XY triangular-lattice fragment of six spins with a mode that stretches two bonds

With Pauli matrices X, Y, Z, and no cut-off on the quanta, whose energy is the unit,
H = h + a†a + gV(a + a†), g = 0.5,
h = 0.25(X₁ + X₂ + X₃ + X₄ + X₅ + X₆) − 0.25(X₁X₂ + Y₁Y₂ + X₂X₃ + Y₂Y₃ + X₂X₄ + Y₂Y₄ + X₂X₅ + Y₂Y₅ + X₃X₄ + Y₃Y₄ + X₃X₆ + Y₃Y₆ + X₄X₅ + Y₄Y₅),
V = X₂X₄ + Y₂Y₄ + X₃X₆ + Y₃Y₆.
Enclose the lowest energy E.

Bounds are rounded outwards (lower ones down, upper ones up). Gaps come from the printed numbers.

h has the lowest level −3.43746. With |A|² = A†A, dropping |a + gV|² leaves h − 0.25V² ≥ −6.232, where
V² = 4 − 2(Z₂Z₄ + Z₃Z₆) + 2(X₂X₃X₄X₆ + X₂Y₃X₄Y₆ + Y₂X₃Y₄X₆ + Y₂Y₃Y₄Y₆).
The bound ignores the commutators
C = [h, V] = 0.5i(Y₂Z₄ + Z₂Y₄ + Y₃Z₆ + Z₃Y₆) − 0.5i(X₁Z₂Y₄ − Y₁Z₂X₄ − X₂Y₃Z₄ + Y₂X₃Z₄ + Z₂X₃Y₄ − Z₂Y₃X₄ + X₂Z₃Y₆ − Y₂Z₃X₆ − X₂Z₄Y₅ + Y₂Z₄X₅ − Z₂X₄Y₅ + Z₂Y₄X₅ + Z₃X₄Y₆ − Z₃Y₄X₆),
D = [V, C] = −X₂ − X₃ − X₄ − X₆ + X₁X₂ + Y₁Y₂ + X₂X₅ + Y₂Y₅ + X₄X₅ + Y₄Y₅ + 2(X₂X₃ + Y₂Y₃ + X₃X₄ + Y₃Y₄) − 2(X₂Z₃Z₄X₆ + Y₂Z₃Z₄Y₆ + Z₂Z₃X₄X₆ + Z₂Z₃Y₄Y₆),
C†C = 4.5 − 0.5(X₁ + X₂ + X₄) − X₃ − X₅ + 0.5(X₁X₃ + Y₁Y₃ − Z₁Z₄ + X₁X₅ + Y₁Y₅ − Z₂Z₃ − Z₂Z₅ − Z₂Z₆ − Z₃Z₄ + X₃X₆ − Z₄Z₅ − Z₄Z₆) + 2X₂X₄ + 1.5Y₂Y₄ + X₃X₅ + Y₃Y₅ − 0.5(X₁X₂X₄ + Y₁X₂Y₄ + X₂Y₃Y₄ + Y₂Y₃X₄ + X₂X₃X₆ + Y₂X₃Y₆ − Z₂Z₃X₆ + X₂Y₄Y₅ + Y₂X₄Y₅ − X₂Z₄Z₆ − Z₂X₄Z₆ + X₃X₄X₆ + X₃Y₄Y₆ − Z₃Z₄X₆) − X₂X₃X₄ − X₂X₄X₅ + 0.5(X₁X₂X₃X₄ + X₁Y₂Y₃X₄ + Y₁X₂X₃Y₄ + Y₁Y₂Y₃Y₄ − X₁Z₂Z₃X₆ − Y₁Z₂Z₃Y₆ + X₁X₂X₄X₅ + X₁Y₂X₄Y₅ + Y₁X₂Y₄X₅ + Y₁Y₂Y₄Y₅ + X₂X₃Y₄Y₅ + X₂Y₃Y₄X₅ + Y₂X₃X₄Y₅ + Y₂Y₃X₄X₅ + X₂X₃Y₄Y₆ + X₂Y₃Y₄X₆ + Y₂X₃X₄Y₆ + Y₂Y₃X₄X₆ + Y₂Y₃Z₄Z₆ + Y₂Z₃Z₄Y₆ + Z₂Y₃Y₄Z₆ + Z₂Z₃Y₄Y₆ − Z₂Z₃X₅X₆ − Z₂Z₃Y₅Y₆ − Z₃Z₄X₅X₆ − Z₃Z₄Y₅Y₆) + X₂X₃X₄X₅ + Y₂Y₃Y₄Y₅ + X₂X₃X₄X₆ + Y₂Y₃Y₄Y₆ − Z₂X₃Z₄X₆ − Z₂Y₃Z₄Y₆ − 0.5(X₁Z₂Y₃Y₄Z₆ + X₁Z₂Z₃Y₄Y₆ − Y₁Z₂Y₃X₄Z₆ − Y₁Z₂Z₃X₄Y₆ − X₂Y₃Z₄Y₅Z₆ − X₂Z₃Z₄Y₅Y₆ + Y₂Y₃Z₄X₅Z₆ + Y₂Z₃Z₄X₅Y₆ − Z₂Y₃X₄Y₅Z₆ + Z₂Y₃Y₄X₅Z₆ − Z₂Z₃X₄Y₅Y₆ + Z₂Z₃Y₄X₅Y₆).

Eigenstates have ⟨[H, Va]⟩ = ⟨(C − V)a − gV²⟩ = 0. Adding cg times this and its adjoint turns the square into |a + g(1 − c)V − gcC|², and leaves h − g²[(1 + c²)V² − c(1 − c)D + c²C†C]. Its lowest level, a lower bound on E for any c, is at least −6.183 at c = 0.03, −6.162 at 0.05, −6.149 at 0.1, −6.191 at 0.15 and −6.288 at 0.2 (near the best of eleven values tried, 20 ms in all). For c = 0.1 the operator is
h − 0.2525V² + 0.0225D − 0.0025C†C.

The adiabatic bound works with the coordinate q = (a + a†)/2 instead. The zero-point energy of an oscillator of frequency κ gives a†a ≥ (1 − κ²)q² − (1 − κ)/2, and what is left can be minimized at each q. The lowest level of h + qV is concave in q, so it lies above its chords, and its slope is at most 4 in size. At q = −2.4, −2, …, 2.4 it is at least −11.565, −10.044, −8.553, −7.109, −5.74, −4.495, −3.438, −2.636, −2.804, −4.361, −5.944, −7.534, −9.128. With κ = 0.05 the worst piece is −2.589 + 3.7275q + 0.9975q² − 0.475, at q ≈ −1.868, so E ≥ −6.547. A finer and wider grid gives −6.543 at κ = 0.05, and a coherent state at q = −1.9 gives E ≤ −6.057.

Ritz gives −4.380 with 1 quantum, −4.978 with 2, −5.647 with 4, −6.047 with 8 and −6.0823551 with 16. From below, E ≥ x if every 64×64 pivot Fₙ = h + n − x − (n + 1)g²VFₙ₊₁⁻¹V is positive, where a completed square shows Fₙ ≥ n/2 for large n. With that and Ritz at 33 quanta, E is in [−6.0823588, −6.0823587] (0.1 s). Relative to the shift from h's level (≈ 2.64) the gaps are 5.7% (square), 2.5% (commutator) and 17% (adiabatic).

uncertified means | h | V² | D | C†C
lowest level at c = 0 | −2.79 | 13.75 | 7.92 | 18.60
at c = 0.1 | −2.67 | 14.19 | 6.68 | 18.52
Ritz state, with ⟨a†a⟩ ≈ 3.5 | −2.58 | 14.39 | 6.13 | 18.44

As g varies, with the lower bounds on the left:
g | square | commutator (c) | adiabatic (κ) | E | coherent state
0.125 | −3.561 | −3.546 (0.15) | −3.775 (0.7) | [−3.537, −3.536] | −3.528
0.25 | −3.977 | −3.925 (0.15) | −4.259 (0.35) | [−3.890, −3.889] | −3.860
0.375 | −4.820 | −4.738 (0.1) | −5.100 (0.15) | [−4.675, −4.674] | −4.636
0.5 | −6.232 | −6.149 (0.1) | −6.543 (0.05) | [−6.083, −6.082] | −6.057
0.75 | −10.861 | −10.808 (0.05) | −11.258 (0.05) | [−10.768, −10.767] | −10.758
1 | −17.707 | −17.676 (0.03) | −18.148 (0) | [−17.650, −17.649] | −17.647